# A lower bound from separate bonds, with squares for the couplings between them: 8 electrons in 6 orbitals of diaminocarbene with its N1–C–N3 angle at 95°

Diaminocarbene (CH₄N₂, SMILES N[C]N, with its heavy atoms numbered from the left), with its N1–C–N3 angle set to 95°. Bond lengths in Å: N3–H7 1.00. We keep 8 electrons in 6 atom-centred combinations of RHF/6-31G orbitals, and freeze the other 16. They are 1 = sp(N3→H7), 2 = s(H7), 3 = p(N1), 4 = p(N3), 5 = sp(C), 6 = p(C). Only the Coulomb integrals (pp|qq) and the larger exchange integrals (pq|pq) are kept, and the mean field of the others is included in h. Off-diagonal elements of h that are smaller than 20 millihartree are dropped.

H = Σ h_pq E_pq + ½ Σ (pq|rs) (E_pq E_rs − δ_qr E_ps), where E_pq = a†_p↑ a_q↑ + a†_p↓ a_q↓. It is defined by these rounded integrals, in units of 10 millihartree, with h_pq = h_qp and (pq|rs) = (qp|rs) = (rs|pq). Any others are zero.
h11 = −358, h22 = −246, h33 = −256, h44 = −326, h55 = −286, h66 = −286, h12 = −44, h15 = −2, h36 = −14, h46 = −14
(11|11) = 95, (11|22) = 53, (11|33) = 23, (11|44) = 70, (11|55) = 29, (11|66) = 32, (22|22) = 80, (22|33) = 17, (22|44) = 40, (22|55) = 23, (22|66) = 24, (33|33) = 68, (33|44) = 25, (33|55) = 29, (33|66) = 34, (44|44) = 68, (44|55) = 29, (44|66) = 34, (55|55) = 65, (55|66) = 56, (66|66) = 64
(14|14) = 7, (56|56) = 8

Proved bounds are rounded outwards, the gaps between them come from the printed numbers, and a number after “at most” is rounded up. Means, estimates and other approximate numbers below are rounded one at a time, so a list of them can miss its exact total in the last digit, and one that shows as zero may just be small. The bounds and gains that are used to compare choices come from unrounded coefficients, so a proof with rounded ones can differ from them. Choices that are combined are tuned again together, so their gains do not simply add.

The aim is to bound the lowest energy E of 8 electrons from below, while solving nothing larger than two orbitals. Write E12 for E_pq with p = 1 and q = 2, n1 = E11, T12 = E12 + E21, d1 = n1 (n1 − 1)/2 for double occupation, and |X|² = X†X.

An exchange integral K = (pq|pq) contributes −½ K n_p n_q − 2K S_p·S_q + K P_pq to H, where S_p is the spin in orbital p and P_pq = (E_pq² + E_qp²)/2 moves a pair. Between fragments, count its first term as part of the Coulomb repulsion.

## Choosing the fragments

Keep together pairs of orbitals that form bonds in the Hartree–Fock state, and give each fragment the number of electrons that it has there, rounded:
A: orbitals 1 and 2, joined by h12 = −44, with two electrons
B: orbitals 3 and 6, joined by h36 = −14, with two electrons
C: orbital 4, with two electrons
F: orbital 5, with two electrons
Solving each bond in the mean field of the rest gives occupations near m = (1.2, 0.8, 1.6, 2, 2, 0.4). The potential that these put on each orbital from the other fragments is (240.6, 162.8, 149.2, 223.4, 178.4, 229.6). Measure each fragment's excess of electrons Q, and each bond's dipole D, from them:
QA = n1 + n2 − 2, QB = n3 + n6 − 2, QC = n4 − 2, QF = n5 − 2
DA = (n1 − n2)/2 − 0.2, DB = (n3 − n6)/2 − 0.6

Then, with the mean field's double counting as the constant,
H = −776.56 + HA + HB + HC + HF + W − 2 T15 − 14 T46 − 14 S1·S4 + 7 P14 − 16 S5·S6 + 8 P56
HA = −117.4 n1 − 83.2 n2 + 95 d1 + 80 d2 + 53 n1 n2 − 44 T12
HB = −106.8 n3 − 56.4 n6 + 68 d3 + 64 d6 + 34 n3 n6 − 14 T36
HC = −102.6 n4 + 68 d4
HF = −107.6 n5 + 65 d5
W = 24 QA QB + 53.25 QA QC + 26 QA QF − 8 QA DB + 29.5 QB QC + 40.5 QB QF + 7 QB DA + 29 QC QF + 26.5 QC DA − 9 QC DB + 6 QF DA − 23 QF DB − 2 DA DB

## A trial state

Each bond's lowest singlet comes from a 3 × 3 matrix. With the electrons created in the order of their orbitals, up before down, the fragments' states are close to
φA = 50|20⟩ + 47|↑↓⟩ − 47|↓↑⟩ + 30|02⟩, with ⟨HA⟩ ≈ −222.71 and ⟨DA²⟩ ≈ 0.39
φB = 50|20⟩ + 26|↑↓⟩ − 26|↓↑⟩ + 6|02⟩, with ⟨HB⟩ ≈ −159.97 and ⟨DB²⟩ ≈ 0.25
φC = |2⟩, with ⟨HC⟩ ≈ −137.20
φF = |2⟩, with ⟨HF⟩ ≈ −150.20
From the unrounded means, their product Φ has an energy of about −1446.64. Mixing in a little of what the couplings do to it, in amounts that are tuned numerically with the whole of H, gives
ψ = (1 + 0.01 E15 − 0.21 E34 + 0.29 E64) Φ
and summing exactly over its determinants shows that E ≤ −1455.77.

## A first bound

Each T lies between −2 and 2, so the hops between fragments contribute at least −32. Each P_pq − 2 S_p·S_q is at least −1, as its two parts act on different occupations, so the exchange contributes at least −15. W has only cross terms, and since 2xy ≥ −x² − y², it becomes a sum of squares once enough of each Q² and D² is added. What is added is subtracted from that fragment's Hamiltonian. The amounts are tuned numerically. A Q² costs nothing so long as the fragment still prefers its own number of electrons, but a D² costs its mean value, so the tuning keeps those small.

Completing squares exactly, with the last Q eliminated, confirms that
W + 52.9 QA² + 23.5 QB² + 33.5 QC² + 36.8 QF² + 7.9 DA² + 7 DB² ≥ 0.
Subtract from each fragment's Hamiltonian all the terms that were added for it to complete squares, and also μQ, with μ = −1, which changes nothing as the Q add up to zero. Its lowest levels with each number of electrons, rounded down, are then these.

| fragment | 0 | 1 | 2 | 3 | 4 |
| --- | --- | --- | --- | --- | --- |
| A | −213.92 | −203.15 | −225.91 | −206.32 | −224.12 |
| B | −98.52 | −135.61 | −161.82 | −161.18 | −152.92 |
| C | −136.00 | −137.10 | −137.20 | none | none |
| F | −149.20 | −145.40 | −150.20 | none | none |

Adding the lowest of each gives E ≥ −776.56 − 32 − 15 − 225.91 − 161.82 − 137.2 − 150.2 = −1498.69.

The lower bound is at most 42.92 below the upper bound. Evaluating each nonnegative part in ψ shows where that slack lies.

| part | slack |
| --- | --- |
| the bound on the hops | 17.78 |
| the bound on the exchange | 15.00 |
| the quadratic form | 9.73 |
| fragment A, above its lowest level | 0.10 |
| fragment B, above its lowest level | 0.28 |
| fragment C, above its lowest level | 0.02 |
| fragment F, above its lowest level | 0.00 |
| rounding of the total and of the rows above | 0.01 |

## What to improve

The couplings lower the energy from Φ to ψ by only about 9.13, as they act at second order, while this bound pays for them at first order. The cure is to use squares whose large part gives zero on Φ.

For the hops, it may help to use each bond's bonding and antibonding orbitals, which are nearly full and nearly empty unless the bond is stretched. Name them after the bond, with a star for antibonding. Before normalizing, simple ones are
A = (4, 3) and A* = (3, −4) on orbitals 1 and 2, with ⟨nA*⟩ ≈ 0.02 in φA
B = (2, 1) and B* = (1, −2) on orbitals 3 and 6, with ⟨nB*⟩ ≈ 0.02 in φB
Between the normalized orbitals, the hops are
−1.6 T(A, 5) − 1.2 T(A*, 5) − (14/√5) T(B, 4) + (28/√5) T(B*, 4)

With the best coefficients, better squares would gain this much (computed, not proved).

| better squares for | gain |
| --- | --- |
| the hops as they stand | 9.63 |
| the hops in terms of bonding and antibonding orbitals | 9.15 |
| the exchange | 11.35 |
| the dipoles | 4.61 |

Combined with the exchange and the dipoles, the two ways of treating the hops would gain about 31.63 and 31.29 in all, when tuned together. Treat the hops as they stand, the exchange and the dipoles.

Besides rounding, two things can make a proof fall short: its tuning leaves safety margins, and it doesn't split a coupling between two fragments if either unrounded part would be under a fifth of it.

## Squares for the charge transfer

Let [Q > 0] and [Q < 0] project on too many and too few electrons in the fragment of orbital p. Removing an electron from p either starts from Q > 0 or ends at Q < 0, so, summing over spin,
|α a_p [Q > 0] + τ a_q|²/α + |α′ a_p† [Q < 0] − τ a_q†|²/α′ = τ T_pq + α n_p [Q > 0] + (τ²/α) n_q + α′ (2 − n_p) [Q < 0] + (τ²/α′)(2 − n_q).
The terms with α and α′ act only on ionized fragments, whose levels have room to come down. A hop's coefficient can be split into a part τ for each of its ends, to use the room in both fragments. With tuned values, and rounding up,
−2 T15 + 5.3(2 − n5) [QF < 0] + 0.76(2 − n1) ≥ 0
−14 T46 + 19.8(2 − n4) [QC < 0] + 9.9(2 − n6) ≥ 0

## Squares for the exchange

The spin S_p of one orbital in a bond turns the bond's singlet into its triplet. So does the anti-Hermitian spin current S_pq − S_qp, where S_pq = ½ a_p† σ a_q with σ the Pauli matrices. A combination Y of the two annihilates the singlet if, apart from its sign, the current's coefficient is the covalent amplitude divided by the sum of the ionic ones. Rounding that gives
Y1 = S1 − 0.59(S12 − S21)
Y6 = S6 + 0.46(S36 − S63)

The spin of a filled or empty orbital gives zero on Φ as it is, so there Y_p = S_p. For a spin S_r in another fragment, summing over components, |α Y_p + ½ τ S_r|²/α = τ S_p·S_r + α |Y_p|² + (τ²/4α) S_r², and α can grow until an excited level of p's fragment comes down to its ground state. With tuned values, and rounding up,
−14 S1·S4 + 27|Y1|² + 1.82 S4² ≥ 0
−8 S5·S6 + 10 S5² + 1.6 S6² ≥ 0
−8 S5·S6 + 1.6|Y6|² + 10 S5² ≥ 0

Removing a pair from orbital p, with b_p = a_p↓ a_p↑, either starts from Q > 0 in its fragment or ends at Q < −1. With brackets for the projectors on these, and e_p = 1 − n_p + d_p for an empty orbital, the squares |α b_p [Q > 0] + τ b_q|²/α + |α′ b_p† [Q < −1] + τ b_q†|²/α′ give, after rounding up,
7 P14 + 25.8 e4 [QC < −1] + 1.9 e1 ≥ 0
8 P56 + 38 e5 [QF < −1] + 1.69 e6 ≥ 0

## Squares for the dispersion

Give half of each product of two dipoles to each of its bonds. The terms of W with a dipole are then Σ D V, where the fields are
VA = 7 QB + 26.5 QC + 6 QF − DB
VB = −8 QA − 9 QC − 23 QF − DA
D doesn't vanish on a bond's state φ, but the anti-Hermitian current E_pq − E_qp excites φ in nearly the same way. So R = D + y (E_pq − E_qp) nearly annihilates it, when y minimizes the length of Rφ:
RA = DA − 0.41(E12 − E21), with ⟨|RA|²⟩ ≈ 0.001 in φA
RB = DB − 0.31(E36 − E63), with ⟨|RB|²⟩ ≈ 0.017 in φB
The current drops out of the cross term of the square w |R + V/2w|² = w |R|² + D V + V²/4w, because it commutes with V. That replaces D V by −V²/4w, a polarization energy, and subtracts w |R|² from the bond's Hamiltonian. So w can grow until that brings one of the bond's other levels down to φ. Tuning all the coefficients together gives w = 58.7 for A and w = 26.1 for B. What is left of W is its terms with two Q, which we call W′.

## The improved bound

Completing squares exactly, with the last Q eliminated, confirms that
W′ − VA²/234.8 − VB²/104.4 + 46.9 QA² + 20.3 QB² + 22.1 QC² + 29.5 QF² + 0.3 DA² + 0.3 DB² ≥ 0.
Subtract from each fragment's Hamiltonian all the terms that were added for it to complete squares, and also μQ, with μ = 9, which changes nothing as the Q add up to zero. Its lowest levels with each number of electrons, rounded down, are then these.

| fragment | 0 | 1 | 2 | 3 | 4 |
| --- | --- | --- | --- | --- | --- |
| A | −175.38 | −200.65 | −223.76 | −222.84 | −222.16 |
| B | −94.20 | −143.61 | −179.92 | −179.65 | −167.11 |
| C | −135.80 | −136.87 | −137.20 | none | none |
| F | −148.60 | −148.40 | −150.20 | none | none |

Adding the lowest of each gives E ≥ −776.56 − 223.76 − 179.92 − 137.2 − 150.2 = −1467.64.

The lower bound is at most 11.87 below the upper bound. Evaluating each nonnegative part in ψ shows where that slack lies.

| part | slack |
| --- | --- |
| the squares for T15 | 0.58 |
| the squares for T46 | 4.32 |
| the squares for S1·S4 | 0.27 |
| the squares for P14 | 0.22 |
| the squares for S5·S6 | 0.70 |
| the squares for P56 | 0.87 |
| the square with RA | 0.38 |
| the square with RB | 0.42 |
| the quadratic form | 2.26 |
| fragment A, above its lowest level | 0.03 |
| fragment B, above its lowest level | 1.75 |
| fragment C, above its lowest level | 0.07 |
| fragment F, above its lowest level | 0.00 |

## Result

So −1467.64 ≤ E ≤ −1455.77 is proved for this Hamiltonian. The window is 11.87 wide (about 119 millihartree). Diagonalizing in floating point gives E ≈ −1457.51, which isn't part of the proof.

# The same method for 8 electrons in 7 orbitals of the molecule O=CCCCl with its C3–C4 bond stretched to 2.85 Å

The molecule C₃H₅ClO (SMILES O=CCCCl, with its heavy atoms numbered from the left), with its C3–C4 bond stretched from 1.52 to 2.85 Å. Bond lengths in Å: C2–C3 1.51; C4–H10 1.09. We keep 8 electrons in 7 atom-centred combinations of RHF/6-31G orbitals, and freeze the other 40. They are 1 = sp(C2→C3), 2 = sp(C3→C2), 3 = sp(C4→H10), 4 = s(H10), 5 = p(Cl), 6 = sp(C3→C4), 7 = sp(C4→C3). Only the Coulomb integrals (pp|qq) and the larger exchange integrals (pq|pq) are kept, and the mean field of the others is included in h. Off-diagonal elements of h that are smaller than 20 millihartree are dropped.

H = Σ h_pq E_pq + ½ Σ (pq|rs) (E_pq E_rs − δ_qr E_ps), where E_pq = a†_p↑ a_q↑ + a†_p↓ a_q↓. It is defined by these rounded integrals, in units of 10 millihartree, with h_pq = h_qp and (pq|rs) = (qp|rs) = (rs|pq). Any others are zero.
h11 = −206, h22 = −232, h33 = −271, h44 = −215, h55 = −215, h66 = −228, h77 = −255, h12 = −45, h26 = −4, h34 = −41, h35 = −6, h37 = −5, h46 = −2, h57 = 4, h67 = −8
(11|11) = 82, (11|22) = 49, (11|33) = 15, (11|44) = 13, (11|55) = 12, (11|66) = 35, (11|77) = 17, (22|22) = 78, (22|33) = 17, (22|44) = 15, (22|55) = 13, (22|66) = 56, (22|77) = 21, (33|33) = 81, (33|44) = 50, (33|55) = 26, (33|66) = 21, (33|77) = 56, (44|44) = 82, (44|55) = 21, (44|66) = 17, (44|77) = 34, (55|55) = 53, (55|66) = 15, (55|77) = 25, (66|66) = 59, (66|77) = 26, (77|77) = 60
(26|26) = 6, (37|37) = 6

The aim is to bound the lowest energy E of 8 electrons from below, while solving nothing larger than two orbitals.

## Choosing the fragments

Keep together pairs of orbitals that form bonds in the Hartree–Fock state, and give each fragment the number of electrons that it has there, rounded:
A: orbitals 1 and 2, joined by h12 = −45, with two electrons
B: orbitals 3 and 4, joined by h34 = −41, with two electrons
C: orbital 5, with two electrons
F: orbitals 6 and 7, joined by h67 = −8, with two electrons
Solving each bond in the mean field of the rest gives occupations near m = (1, 1, 1.2, 0.8, 2, 1, 1). The potential that these put on each orbital from the other fragments is (104.4, 132.4, 158, 121, 113, 156.8, 178.8). Measure each fragment's excess of electrons Q, and each bond's dipole D, from them:
QA = n1 + n2 − 2, QB = n3 + n4 − 2, QC = n5 − 2, QF = n6 + n7 − 2
DA = (n1 − n2)/2, DB = (n3 − n4)/2 − 0.2, DF = (n6 − n7)/2

Then, with the mean field's double counting as the constant,
H = −542.4 + HA + HB + HC + HF + W − 4 T26 − 6 T35 − 5 T37 − 2 T46 + 4 T57 − 12 S2·S6 + 6 P26 − 12 S3·S7 + 6 P37
HA = −101.6 n1 − 99.6 n2 + 82 d1 + 78 d2 + 49 n1 n2 − 45 T12
HB = −113 n3 − 94 n4 + 81 d3 + 82 d4 + 50 n3 n4 − 41 T34
HC = −102 n5 + 53 d5
HF = −71.2 n6 − 76.2 n7 + 59 d6 + 60 d7 + 26 n6 n7 − 8 T67
W = 15 QA QB + 12.5 QA QC + 31.5 QA QF + 2 QA DB + 25 QA DF + 23.5 QB QC + 31.25 QB QF − 2 QB DA − 24.5 QB DF + 20 QC QF − QC DA + 5 QC DB − 10 QC DF − 11 QF DA + 11.5 QF DB − 14 DA DF − 15 DB DF

## A trial state

Each bond's lowest singlet comes from a 3 × 3 matrix. With the electrons created in the order of their orbitals, up before down, the fragments' states are close to
φA = 42|20⟩ + 50|↑↓⟩ − 50|↓↑⟩ + 42|02⟩, with ⟨HA⟩ ≈ −228.02 and ⟨DA²⟩ ≈ 0.41
φB = 50|20⟩ + 50|↑↓⟩ − 50|↓↑⟩ + 34|02⟩, with ⟨HB⟩ ≈ −226.30 and ⟨DB²⟩ ≈ 0.40
φC = |2⟩, with ⟨HC⟩ ≈ −151.00
φF = 18|20⟩ + 50|↑↓⟩ − 50|↓↑⟩ + 23|02⟩, with ⟨HF⟩ ≈ −127.88 and ⟨DF²⟩ ≈ 0.15
From the unrounded means, their product Φ has an energy of about −1275.63. Mixing in a little of what the couplings do to it, in amounts that are tuned numerically with the whole of H, gives
ψ = (1 + 0.08 DA DF + 0.08 DB DF − 0.02 E16 + 0.04 E26 + 0.05 E35 + 0.04 E37 − 0.02 E45 + 0.02 E46 − 0.02 E47 + 0.02 E61 + 0.04 E62 + 0.07 E73 + 0.03 E74 − 0.1 E75) Φ
and summing exactly over its determinants shows that E ≤ −1277.06.

## A first bound

Each T lies between −2 and 2, so the hops between fragments contribute at least −42. Each P_pq − 2 S_p·S_q is at least −1, as its two parts act on different occupations, so the exchange contributes at least −12.

Completing squares exactly, with the last Q eliminated, confirms that
W + 51.2 QA² + 50.3 QB² + 31.3 QC² + 21.2 QF² + 6.7 DA² + 7.5 DB² + 23.4 DF² ≥ 0.
Subtract from each fragment's Hamiltonian all the terms that were added for it to complete squares, and also μQ, with μ = −12, which changes nothing as the Q add up to zero. Its lowest levels with each number of electrons, rounded down, are then these.

| fragment | 0 | 1 | 2 | 3 | 4 |
| --- | --- | --- | --- | --- | --- |
| A | −228.80 | −210.49 | −230.87 | −209.69 | −227.20 |
| B | −225.50 | −209.75 | −229.40 | −211.35 | −228.50 |
| C | −149.20 | −145.30 | −151.00 | none | none |
| F | −108.80 | −121.14 | −133.46 | −132.90 | −132.60 |

Adding the lowest of each gives E ≥ −542.4 − 42 − 12 − 230.87 − 229.4 − 151 − 133.46 = −1341.13.

The lower bound is at most 64.07 below the upper bound.

| part | slack |
| --- | --- |
| the bound on the hops | 39.47 |
| the bound on the exchange | 12.03 |
| the quadratic form | 9.75 |
| fragment A, above its lowest level | 0.18 |
| fragment B, above its lowest level | 0.33 |
| fragment C, above its lowest level | 0.08 |
| fragment F, above its lowest level | 2.22 |
| rounding of the total and of the rows above | 0.01 |

## What to improve

The couplings lower the energy from Φ to ψ by only about 1.43, as they act at second order, while this bound pays for them at first order.

For the hops, it may help to use each bond's bonding and antibonding orbitals, which are nearly full and nearly empty unless the bond is stretched. Before normalizing, simple ones are
A = (1, 1) and A* = (1, −1) on orbitals 1 and 2, with ⟨nA*⟩ ≈ 0.02 in φA
B = (4, 3) and B* = (3, −4) on orbitals 3 and 4, with ⟨nB*⟩ ≈ 0.02 in φB
F = (1, 1) and F* = (1, −1) on orbitals 6 and 7, with ⟨nF*⟩ ≈ 0.30 in φF
Between the normalized orbitals, the hops are
−2 T(A, F) − 2 T(A, F*) + 2 T(A*, F) + 2 T(A*, F*) − 4.8 T(B, 5) − 3.6 T(B*, 5) − (26/√50) T(B, F) + (14/√50) T(B, F*) − (7/√50) T(B*, F) + (23/√50) T(B*, F*) + (4/√2) T(5, F) − (4/√2) T(5, F*)

With the best coefficients, better squares would gain this much (computed, not proved).

| better squares for | gain |
| --- | --- |
| the hops as they stand | 32.37 |
| the hops in terms of bonding and antibonding orbitals | 35.36 |
| the exchange | 9.79 |
| the dipoles | 9.71 |

Combined with the exchange and the dipoles, the two ways of treating the hops would gain about 52.38 and 51.81 in all, when tuned together. Treat the hops as they stand, the exchange and the dipoles.

## Squares for the charge transfer

With tuned values, and rounding up,
−4 T26 + 21 n2 [QA > 0] + 0.77 n6 + 23(2 − n2) [QA < 0] + 0.7(2 − n6) ≥ 0
−6 T35 + 20.1(2 − n5) [QC < 0] + 1.8(2 − n3) ≥ 0
−5 T37 + 15.8 n3 [QB > 0] + 1.59 n7 + 16.1(2 − n3) [QB < 0] + 1.56(2 − n7) ≥ 0
−2 T46 + 5 n4 [QB > 0] + 0.8 n6 + 8.1(2 − n4) [QB < 0] + 0.5(2 − n6) ≥ 0
4 T57 + 11(2 − n5) [QC < 0] + 1.46(2 − n7) ≥ 0

## Squares for the exchange

The spin S_p of one orbital in a bond turns the bond's singlet into its triplet. So does the anti-Hermitian spin current S_pq − S_qp, where S_pq = ½ a_p† σ a_q with σ the Pauli matrices. A combination Y of the two annihilates the singlet if, apart from its sign, the current's coefficient is the covalent amplitude divided by the sum of the ionic ones. Rounding that gives
Y2 = S2 + 0.6(S12 − S21)
Y3 = S3 − 0.6(S34 − S43)

With tuned values, and rounding up,
−12 S2·S6 + 39|Y2|² + 0.93 S6² ≥ 0
−12 S3·S7 + 25|Y3|² + 1.44 S7² ≥ 0

Removing a pair from orbital p, with b_p = a_p↓ a_p↑, either starts from Q > 0 in its fragment or ends at Q < −1. With brackets for the projectors on these, and e_p = 1 − n_p + d_p for an empty orbital, the squares |α b_p [Q > 0] + τ b_q|²/α + |α′ b_p† [Q < −1] + τ b_q†|²/α′ give
6 P26 + 11.2 d2 [QA > 0] + 3.22 d6 + 48 e2 [QA < −1] + 0.75 e6 ≥ 0
6 P37 + 15.7 d3 [QB > 0] + 2.3 d7 + 54 e3 [QB < −1] + 0.67 e7 ≥ 0

## Squares for the dispersion

The terms of W with a dipole are then Σ D V, where the fields are
VA = −2 QB − QC − 11 QF − 7 DF
VB = 2 QA + 5 QC + 11.5 QF − 7.5 DF
VF = 25 QA − 24.5 QB − 10 QC − 7 DA − 7.5 DB
D doesn't vanish on a bond's state φ, but the anti-Hermitian current E_pq − E_qp excites φ in nearly the same way. So R = D + y (E_pq − E_qp) nearly annihilates it, when y minimizes the length of Rφ:
RA = DA − 0.42(E12 − E21), with ⟨|RA|²⟩ ≈ 0.000 in φA
RB = DB − 0.41(E34 − E43), with ⟨|RB|²⟩ ≈ 0.003 in φB
RF = DF − 0.2(E67 − E76), with ⟨|RF|²⟩ ≈ 0.003 in φF
Tuning all the coefficients together gives w = 36.1 for A, w = 29.6 for B and w = 29.5 for F.

## The improved bound

Completing squares exactly, with the last Q eliminated, confirms that
W′ − VA²/144.4 − VB²/118.4 − VF²/118 + 26.6 QA² + 23.5 QB² + 4.1 QC² + 19.4 QF² + 2.3 DA² + 2.5 DB² + DF² ≥ 0.
Subtract from each fragment's Hamiltonian all the terms that were added for it to complete squares, and also μQ, with μ = −13, which changes nothing as the Q add up to zero. Its lowest levels with each number of electrons, rounded down, are then these.

| fragment | 0 | 1 | 2 | 3 | 4 |
| --- | --- | --- | --- | --- | --- |
| A | −226.40 | −228.30 | −229.04 | −228.16 | −180.00 |
| B | −227.29 | −228.58 | −229.08 | −228.66 | −177.59 |
| C | −104.60 | −150.20 | −151.00 | none | none |
| F | −113.46 | −127.21 | −137.76 | −137.46 | −135.24 |

Adding the lowest of each gives E ≥ −542.4 − 229.04 − 229.08 − 151 − 137.76 = −1289.28.

The lower bound is at most 12.22 below the upper bound.

| part | slack |
| --- | --- |
| the squares for T26 | 1.12 |
| the squares for T35 | 1.02 |
| the squares for T37 | 2.71 |
| the squares for T46 | 1.57 |
| the squares for T57 | 0.78 |
| the squares for S2·S6 | 0.62 |
| the squares for P26 | 0.27 |
| the squares for S3·S7 | 0.96 |
| the squares for P37 | 0.34 |
| the square with RA | 0.02 |
| the square with RB | 0.11 |
| the square with RF | 0.35 |
| the quadratic form | 1.69 |
| fragment A, above its lowest level | 0.08 |
| fragment B, above its lowest level | 0.19 |
| fragment C, above its lowest level | 0.01 |
| fragment F, above its lowest level | 0.37 |
| rounding of the total and of the rows above | 0.01 |

## Result

So −1289.28 ≤ E ≤ −1277.06 is proved for this Hamiltonian. The window is 12.22 wide (about 122 millihartree). Diagonalizing in floating point gives E ≈ −1277.40, which isn't part of the proof.